A lower bound from overlapping impurity models for an open sawtooth chain of 7 triangles in the Hubbard model

The 15 sites have one orbital each, and the 21 bonds are 1–2–…–8, 1–9, 2–9, 2–10, 3–10, 3–11, 4–11, 4–12, 5–12, 5–13, 6–13, 6–14, 7–14, 7–15 and 8–15. The Hamiltonian is H = −t Σ hᵢⱼ + U Σ nᵢ↑nᵢ↓, where hᵢⱼ = Σσ (c†ᵢσ cⱼσ + h.c.) hops along a bond. Here t = 1 and U = 6, so energies are in units of t.

We bound E₀, the lowest energy of this finite lattice model with 16 electrons, by writing H as small impurity models plus free electrons.

Bounds are rounded outwards (lower ones down, upper ones up). Gaps and their percentages come from the printed numbers.

The one-electron levels are −3.112, −2.755, −2.218, −1.578, −0.941, −0.421, −0.102, 1 (twice), 1.249, 1.293, 1.382, 1.535, 1.741 and 1.926, so 16 free electrons leave an open shell, with two in the two orbitals at 1. The best determinant found, which breaks spin symmetry with |n↑ − n↓| up to 0.94, gives −0.434 and a matrix-product state of bond dimension 320 gives E₀ ≤ −2.568. The difference, 2.134, serves as the correlation energy.

Let P be the spin-summed density matrix of free electrons at a temperature τ. For τ = 2, the best of seven tried for single sites, the chemical potential is 0.36 and the occupations, each rounded from its full value, are 1.70, 1.65, 1.57, 1.45, 1.32, 1.19, 1.12, 0.84 (×2), 0.78, 0.77, 0.75, 0.72, 0.67 and 0.63. In P, site i is tied to just one other orbital, its bath fᵢ ∝ Σ Pᵢⱼcⱼ over j ≠ i. Since 6n↑n↓ = 3(n − 1)² + 3(n − 1), we take from H, for each site, the two-orbital piece 3(nᵢ − 1)² − vΣσ(c†ᵢσfᵢσ + h.c.) + a(nᵢ − 1) + b(Σσ f†ᵢσfᵢσ − 1), with fᵢ normalized. What remains has no interaction, and the lowest energies of all the parts add up to a lower bound, although the fᵢ overlap. A piece's lowest energy is taken over all electron numbers. Below, fᵢ is row i of 100P, rounded and without its smallest entries, for the first of the equivalent sites; v, a and b are tuned; and the slack is the piece's mean in the symmetry-averaged trial state less its bound.

sites | fᵢ ∝ | v | a | b | energy ≥ | slack
1, 8, 9, 15 | 23c₉ + 22c₂ | 0.66 | −1.06 | −0.34 | −0.5173 | 0.160
2, 7 | 22c₁ + 22c₉ + 22c₁₀ + 21c₃ | 0.76 | −0.68 | −0.09 | −0.6500 | 0.260
3, 6 | 22c₁₀ + 22c₁₁ + 21c₂ + 21c₄ | 0.79 | −0.76 | −0.07 | −0.6992 | 0.299
4, 5 | 22c₁₁ + 22c₁₂ + 21c₃ + 21c₅ | 0.77 | −0.75 | −0.03 | −0.6718 | 0.304
10, 14 | 22c₂ + 22c₃ | 0.79 | −1.19 | −0.45 | −0.7024 | 0.158
11, 13 | 22c₃ + 22c₄ | 0.82 | −1.23 | −0.48 | −0.7477 | 0.153
12 | 22c₄ + 22c₅ | 0.83 | −1.25 | −0.49 | −0.7641 | 0.152

The 15 pieces add up to at least −9.7755. H's one-body matrix less theirs has eigenvalues e = 1.1542, 1.1555, 1.2224, 1.2291, 1.2404, 1.2652, 1.2698, 1.2752, 1.2765, 1.2780, 1.2827, 1.2837 (twice), 1.2917 and 1.2920, and the remainder is Σ e(n − 1) over those orbitals, plus (U/2)(16 − 15) = 3. With 16 electrons Σ e(n − 1) is at least 0.823, so E₀ ≥ 3 + 0.823 − 9.7755 = −5.9525. The 15 pieces' slacks add up to 3.140, which is 93% of the 3.3845 between this and the upper bound.

With P unrounded, τ sets how far the baths reach. A piece can also be a bond with its baths (orthogonalized to it and each other), any one-body terms and tuned shares of U. Each bound is found and verified in about 0.2 s for sites and 1.1 s for bonds, and gaps are shares of the correlation energy.

τ | neighbours' share of Σ Pᵢⱼ², i ≠ j | E₀ ≥ from 15 sites | gap | E₀ ≥ from 21 bonds | gap
0.1 | 83% | −6.809 | 199% | −4.465 | 89%
0.2 | 84% | −6.410 | 180% | −4.458 | 89%
0.3 | 86% | −6.263 | 173% | −4.478 | 90%
0.5 | 91% | −6.005 | 161% | −4.514 | 91%
0.7 | 94% | −5.772 | 150% | −4.485 | 90%
1 | 97% | −5.566 | 140% | −4.418 | 87%
2 | 99.6% | −5.542 | 139% | −4.322 | 82%

At τ = 2, the 31 connected triples with their baths (up to six orbitals, 46 s) give E₀ ≥ −3.378, a gap of 38%. Without baths, the bounds and gaps are −13.904 (531%) for sites, −11.341 (411%) for bonds, −4.555 (93%) for triples and −3.859 (60%) for connected sets of four. At best, −3.378 ≤ E₀ ≤ −2.568. At other U, the best of those temperatures give:

U | best determinant | E₀ ≤ | τ | E₀ ≥ from sites | gap | τ | E₀ ≥ from bonds | gap
1 | −16.120 | −16.295 | 0.7 | −16.572 | 158% | 0.1 | −16.405 | 63%
2 | −12.068 | −12.750 | 1 | −13.446 | 102% | 0.1 | −13.130 | 56%
4 | −4.961 | −6.894 | 1 | −8.895 | 104% | 2 | −8.061 | 60%
8 | 2.740 | 0.759 | 2 | −2.716 | 175% | 2 | −1.328 | 105%